Local energies for the four-state quantum Potts model on an open chain of four sites

The bonds ⟨ij⟩ are 1–2, 2–3, 3–4. Each site has one of four colours. A bond with equal colours has energy J, and each change of one site's colour has amplitude −h. Enclose the lowest eigenvalue E₀ for
  J = 2 on 2–3 and −6 elsewhere; h = 3 on sites 1, 4 and 1 elsewhere

Bounds are rounded outwards (lower ones down, upper ones up). Percentages come from the rounded numbers as printed.

No off-diagonal element is positive, so by Perron–Frobenius some ground state is nonnegative and has every symmetry. Up to the site permutation (1 4)(2 3), and renaming the colours, the amplitudes (with their weights) are ψ₁ on AAAA (4), ψ₂ on AAAB (24), ψ₃ on AABA (24), ψ₄ on AABB (12), ψ₅ on AABC (48), ψ₆ on ABAB (12), ψ₇ on ABAC (48), ψ₈ on ABBA (12), ψ₉ on ABBC (24), ψ₁₀ on ABCA (24), ψ₁₁ on ABCD (24). The weight w counts the configurations that share an amplitude. H is symmetric for the squared norm Σ wψ², and ⟨H⟩ = Σ wψ(Hψ)/Σ wψ². On the amplitudes, H acts as
  (Hψ)₁ = −10ψ₁ − 18ψ₂ − 6ψ₃
  (Hψ)₂ = −3ψ₁ − 10ψ₂ − ψ₄ − 2ψ₅ − ψ₆ − 2ψ₇ − 3ψ₈ − 6ψ₉
  (Hψ)₃ = −ψ₁ − 8ψ₃ − 3ψ₄ − 6ψ₅ − 3ψ₆ − 6ψ₇ − ψ₈ − 2ψ₁₀
  (Hψ)₄ = −2ψ₂ − 6ψ₃ − 12ψ₄ − 16ψ₅
  (Hψ)₅ = −ψ₂ − 3ψ₃ − 4ψ₄ − 10ψ₅ − 4ψ₇ − ψ₉ − 3ψ₁₀ − 4ψ₁₁
  (Hψ)₆ = −2ψ₂ − 6ψ₃ − 16ψ₇
  (Hψ)₇ = −ψ₂ − 3ψ₃ − 4ψ₅ − 4ψ₆ − 4ψ₇ − ψ₉ − 3ψ₁₀ − 4ψ₁₁
  (Hψ)₈ = −6ψ₂ − 2ψ₃ + 2ψ₈ − 12ψ₉ − 4ψ₁₀
  (Hψ)₉ = −6ψ₂ − 2ψ₅ − 2ψ₇ − 6ψ₈ − 4ψ₉ − 2ψ₁₁
  (Hψ)₁₀ = −2ψ₃ − 6ψ₅ − 6ψ₇ − 2ψ₈ − 2ψ₁₀ − 6ψ₁₁
  (Hψ)₁₁ = −8ψ₅ − 8ψ₇ − 2ψ₉ − 6ψ₁₀
The row sums are −34, −28, −30, −36, −30, −24, −24, −22, −22, −24, −24, so E₀ ≥ −36 (Gershgorin).

For any positive ψ, the lowest level is a weighted average of the entry-by-entry ratios Hψ/ψ, as the overlap of ψ with that nonnegative ground state shows. So the least ratio is a lower bound (Barta), while ⟨H⟩ is an upper bound. ψ = (4, 3, 3, 5, 3, 2, 2, 2, 2, 2, 2) gives Hψ = (−112, −77, −85, −132, −86, −56, −56, −52, −52, −56, −56), with ratios of about −28, −25.67, −28.33, −26.4, −28.67, −28, −28, −26, −26, −28, −28. The least gives E₀ ≥ −86/3 ≥ −28.6667, and ⟨H⟩ = (−1792 − 5544 − 6120 − 7920 − 12384 − 1344 − 5376 − 1248 − 2496 − 2688 − 2688)/(64 + 216 + 216 + 300 + 432 + 48 + 192 + 48 + 96 + 96 + 96) ≤ −27.4944.

ψ = (15, 10, 12, 18, 12, 8, 8, 7, 7, 8, 8) gives Hψ = (−402, −274, −332, −500, −333, −220, −221, −186, −186, −222, −222), with ratios of about −26.8, −27.4, −27.67, −27.78, −27.75, −27.5, −27.625, −26.57, −26.57, −27.75, −27.75. The least gives E₀ ≥ −250/9 ≥ −27.7778, and ⟨H⟩ = (−24120 − 65760 − 95616 − 108000 − 191808 − 21120 − 84864 − 15624 − 31248 − 42624 − 42624)/(900 + 2400 + 3456 + 3888 + 6912 + 768 + 3072 + 588 + 1176 + 1536 + 1536) ≤ −27.5773.

Hence −27.7778 ≤ E₀ ≤ −27.5773, a gap of 1.3% of the trial energy's depth below the best unsymmetrized configuration (at −12). Numerically (uncertified) E₀ ≈ −27.5875, so the lower bound has 95% of the slack.